Density-matrix conditions for a 12-site piece of the triangular lattice in the Hubbard model

The sites, with one orbital each, lie on a triangular grid:

 1   2
   3   4           5
         6   7   8   9
      10  11  12

The 18 nearest-neighbour bonds are 1–2–3–4, 6–7–8–9, 10–11–12, 1–3, 2–4, 4–6, 5–8, 5–9, 6–10, 6–11, 7–11, 7–12 and 8–12. The Hamiltonian is H = −t Σ hᵢⱼ + U Σ nᵢ↑nᵢ↓, where hᵢⱼ = Σσ (c†ᵢσ cⱼσ + h.c.) hops along a bond. Here t = 1 and U = 3, so energies are in units of t.

We bound E₀, the lowest energy of this finite lattice model with 12 electrons and any spin, by minimizing ⟨H⟩ under conditions that every two-electron density matrix obeys. The dual solutions are verified in interval arithmetic.

Bounds are rounded outwards (lower ones down, upper ones up). Gaps, gains and their percentages come from the printed numbers.

The one-electron levels are −3.347, −2.606, −2.016, −0.813, −0.174, 0.596, 1 (three times), 1.340, 1.925 and 2.095, so 12 free electrons close a shell below a gap of 0.404. The best determinant found, which breaks spin symmetry with |n↑ − n↓| up to 0.72, gives E₀ ≤ −8.101 and a Lanczos vector of spin 0 over 853,776 determinants gives E₀ ≤ −9.232, a correlation energy of 1.131.

Averaged over spin rotations and the four permutations of the sites that preserve H, the one- and two-electron density matrices have 2967 distinct entries, which fix ⟨H⟩ and are tied by ⟨Σnᵢ⟩ = 12 and ⟨c†c(Σnᵢ − 12)⟩ = 0. Condition D asks for ⟨A†A⟩ ≥ 0 for every combination A of products cc, which gives blocks of 78 singlet and 66 triplet pairs. Alone, it lets all 66 electron pairs take the ground state of two electrons with the one-body terms divided by 11. That energy is at least −0.5503 for a singlet and −0.5413 for a triplet, so E₀ ≥ 66×(−0.5503) = −36.3198. This puts 10.03 electrons in one orbital.

Q does the same for c†c†, and G for c†c less a constant, with 144 charge and 144 spin operators. T1 and T2 ask for ⟨A†A + AA†⟩ ≥ 0 with A made of ccc or of c†cc, in which three-electron terms cancel. Here their terms lie on at most two sites or on one of the 26 connected triples. Symmetry splits the blocks further.

conditions | largest block | seconds | E₀ ≥ | gap/correlation energy
DQ | 57 | 7.5 | −12.169 | 260%
DG | 102 | 14 | −10.214 | 87%
DQG | 102 | 14 | −9.979 | 66%
DQG + T1 | 133 | 18 | −9.810 | 51%
DQG + T2 terms within a bond | 102 | 16 | −9.979 | 66%
DQG + T2 terms on any two sites | 286 | 22 | −9.879 | 57%
DQG + T1 + T2 | 409 | 43 | −9.590 | 32%

The optima found violate the missing conditions by these lowest eigenvalues, for A with a unit vector of coefficients over distinct products of spin orbitals.

optimum | Q (singlet, triplet) | G (charge, spin) | T1 (spin ½, 3/2) | T2 (spin ½, 3/2)
D | −4.8, −4.8 | −18, −50 | −4.0, −3.0 | −25, −24
DQ | imposed | −0.43, −0.49 | −0.093, −0.044 | −0.53, −0.51
DG | −0.076, −0.022 | imposed | −0.059, −0.024 | −0.064, −0.029
DQG | imposed | imposed | −0.033, −0.026 | −0.045, −0.037
DQG + T1 | imposed | imposed | imposed | −0.019, −0.025

A most violated T2 operator at the DQG optimum has 1%, 72% and 27% of its weight on one, two and three sites. Of the 0.389 that T1 and T2 gain together, T1 alone brings 43% and T2 within bonds 0%. Taking one block out of DQG lowers its unrounded bound by 0.352 for G's spin block, 0.183 for D's singlets, 0.133 for Q's singlets, 0.065 for G's charge block, 0.024 for Q's triplets and 0.001 for D's triplets. Some of the uncertified optimal moments compare with the symmetry-averaged trial state's as follows.

moment | DQ | DQG | all five | trial state
⟨n₁⟩ | 1.037 | 1.051 | 1.038 | 0.993
⟨n₂⟩ | 0.975 | 0.989 | 1.008 | 1.097
⟨n₄⟩ | 1.069 | 1.085 | 1.083 | 1.087
⟨n₅⟩ | 0.972 | 0.959 | 0.938 | 0.869
⟨n₆⟩ | 1.032 | 1.032 | 1.036 | 1.067
⟨n₁↑n₁↓⟩ | 0.080 | 0.122 | 0.127 | 0.108
⟨n₂↑n₂↓⟩ | 0.048 | 0.101 | 0.124 | 0.158
⟨n₄↑n₄↓⟩ | 0.113 | 0.175 | 0.194 | 0.206
⟨n₅↑n₅↓⟩ | 0.041 | 0.090 | 0.097 | 0.086
⟨n₆↑n₆↓⟩ | 0.092 | 0.158 | 0.181 | 0.208
⟨h₁₂⟩ | 0.885 | 0.833 | 0.846 | 0.911
⟨h₂₃⟩ | 0.728 | 0.647 | 0.563 | 0.193
⟨h₂₄⟩ | 0.713 | 0.729 | 0.749 | 0.784
⟨h₄₆⟩ | 1.077 | 1.039 | 1.101 | 1.053
⟨h₅₈⟩ | 0.755 | 0.799 | 0.771 | 0.741
⟨S₁·S₂⟩ | −0.419 | −0.205 | −0.219 | −0.332
⟨S₂·S₃⟩ | −0.314 | −0.076 | −0.022 | 0.147
⟨S₂·S₄⟩ | −0.242 | −0.135 | −0.150 | −0.209
⟨S₄·S₆⟩ | −0.544 | −0.205 | −0.225 | −0.193
natural occupation 5 | 1.869 | 1.730 | 1.736 | 1.779
natural occupation 6 | 0.874 | 0.912 | 0.923 | 1.000
natural occupation 7 | 0.611 | 0.665 | 0.727 | 0.988
natural occupation 8 | 0.358 | 0.411 | 0.336 | 0.178

As the electron number N varies, the first three rungs give these lower bounds.

N | best determinant | trial spin | E₀ ≤ | DQ | DG | DQG | last gap/correlation energy
8 | −13.543 | 0 | −14.507 | −16.135 | −14.751 | −14.686 | 19%
9 | −12.970 | 1/2 | −14.001 | −16.067 | −14.403 | −14.321 | 31%
10 | −11.563 | 0 | −12.905 | −15.414 | −13.476 | −13.366 | 34%
11 | −9.885 | 1/2 | −11.156 | −14.070 | −12.015 | −11.867 | 56%
12 | −8.101 | 0 | −9.232 | −12.169 | −10.214 | −9.979 | 66%
13 | −6.047 | 1/2 | −6.992 | −9.673 | −8.129 | −7.745 | 80%
14 | −3.664 | 1 | −4.555 | −6.720 | −5.735 | −5.163 | 68%